Lower bounds from smaller clusters, for charges (+1, −2, +4, −3) of masses (2, 2, 1.5, 1) in a plane

Four point charges move in a continuous plane, with H = Σ pᵢ²/2mᵢ + Σᵢ<ⱼ qᵢqⱼ/rᵢⱼ and ħ = 1. Particles 1 to 4 have charges +1, −2, +4, −3 and masses 2, 2, 1.5, 1. E is the bottom of the spectrum, at zero total momentum. Labels such as 12 name groups of particles. Bound E by splitting H.

Bounds are rounded outwards (lower ones down, upper ones up), with each ν in the sums over pairs rounded down. Gaps, and percentages of them, come from the printed numbers.

If H is split into pieces, E is at least the sum of their ground energies. An attraction −g/r with kinetic energy νk²/2, where the momentum k is conjugate to the separation, has the ground energy −2g²/ν. An isolated pair has ν = 1/mᵢ + 1/mⱼ:
attracting pairs | g | ν | energy alone
12 | 2 | 1 | −8
14 | 3 | 1.5 | −12
23 | 8 | 7/6 | −768/7
34 | 12 | 5/3 | −172.8

Drop the repulsions (13, 24) and divide each particle's kinetic energy equally among its attractions. Rounded down, the pairs get ν₁₂ = 0.5; ν₁₄ = 0.75; ν₂₃ = 7/12; ν₃₄ = 5/6, so E ≥ −2[4/0.5 + 9/0.75 + 64/(7/12) + 144/(5/6)] ≥ −605.03. Better, particle 1 gives 0.37 to 12 and 0.63 to 14; 2 gives 0.06 to 12 and 0.94 to 23; 3 gives 0.58 to 23 and 0.42 to 34; 4 gives all to 34. Then ν₁₂ = 0.215; ν₁₄ = 0.315; ν₂₃ = 0.8566; ν₃₄ = 1.28, and E ≥ −2[4/0.215 + 9/0.315 + 64/0.8566 + 144/1.28] ≥ −468.79.

At zero total momentum p₁ can be eliminated, and any combination Σcₙpₙ with cⱼ − cᵢ = 1 (and c₁ = 0) is conjugate to the separation of i and j. A semidefinite program picks
k₁₂ = p₂ + 0.803p₃ + 0.749p₄, ν₁₂ = 0.411
k₁₄ = 0.69p₂ + 0.778p₃ + p₄, ν₁₄ = 0.642
k₂₃ = −0.495p₂ + 0.505p₃ + 0.241p₄, ν₂₃ = 1.037
k₃₄ = −0.136p₂ − 0.398p₃ + 0.602p₄, ν₃₄ = 1.56
To three decimals, Σνk² is p₂² + 1.165p₃² + 1.498p₄² + p₂·p₃ + 0.999p₂·p₄ + 0.998p₃·p₄, and twice the kinetic energy is p₂² + 1.167p₃² + 1.5p₄² + p₂·p₃ + p₂·p₄ + p₃·p₄. Unrounded, the latter minus the former is positive semidefinite. So E ≥ −2[4/0.411 + 9/0.642 + 64/1.037 + 144/1.56] ≥ −355.56.

A triple can also keep part of a repulsion. Each takes a positive part of the kinetic form, which fixes its three ν (rounded here, with their shares of the isolated values; the rest of each is spent in triples that lack that pair). Its energy is at least inf (hφ)/φ for its Hamiltonian h and any φ > 0 (Barta). Here log φ is a polynomial of 255 terms in compactified distances, and Bernstein expansions verify the infimum. With optimized shares:
123: potential −2/r₁₂ − 0.8/r₂₃ + 1.32/r₁₃, with ν₁₂ = 0.6273 (63%), ν₂₃ = 0.1369 (12%), ν₁₃ = 0.2925 (25%). Its pair 12 alone would have −12.75, and the triple is above −13.046.
234: potential −7.2/r₂₃ − 9.36/r₃₄ + 6/r₂₄, with ν₂₃ = 1.025 (88%), ν₃₄ = 1.271 (76%), ν₂₄ = 1.016 (68%). Its pair 34 alone would have −137.9, and the triple is above −159.373.
134: potential −3/r₁₄ − 2.64/r₃₄ + 2.68/r₁₃, with ν₁₄ = 0.7788 (52%), ν₃₄ = 0.3949 (24%), ν₁₃ = 0.2612 (22%). Its pair 34 alone would have −35.30, and the triple is above −37.970.
No attraction goes to 124. So E ≥ −13.046 − 159.373 − 37.970 ≥ −210.39.

From above, 200 correlated Gaussians give E ≤ −204.15, in ball arithmetic. Relative to that energy:
pieces | E ≥ | gap | seconds
pairs, equal shares | −605.03 | 196% | –
pairs, tuned shares | −468.79 | 130% | –
pairs, mixed momenta | −355.56 | 74% | 0.02
triples | −210.39 | 3.1% | 200
Thus −210.39 ≤ E ≤ −204.15, from the row for triples. Triples close 96% of the gap that pairs leave.

The rest is uncertified. The triples' own trial energies add up to −208.51, so up to about 30% of their gap comes from bounding them, and the rest from the splitting. With the repulsions dropped, the best triples would give about −347. In the Gaussian state the repulsion is 20.2 (13) and 70.2 (24), or 60% of the pairs' gap of 151.41. Each triple's mean in that state exceeds its bound. The last column is the loss, relative to |E|, of the best splitting without that triple and its copies.
triple | mean | excess, over all copies | loss without it
123 | −11.458 | 1.588 | 2.3%
234 | −157.395 | 1.978 | 45%
134 | −35.298 | 2.672 | 7.6%

The relaxations' optimal ⟨1/r⟩, beside the Gaussian state's:
pairs | coupling | pairs' optimum | triples' optimum | Gaussians
12 | −2 | 19.5 | 8.6 | 5.84
13 | +4 | dropped | 5.8 | 5.05
14 | −3 | 18.7 | 7.9 | 5.46
23 | −8 | 30.9 | 20 | 20.2
24 | +6 | dropped | 11 | 11.7
34 | −12 | 30.8 | 25 | 25.7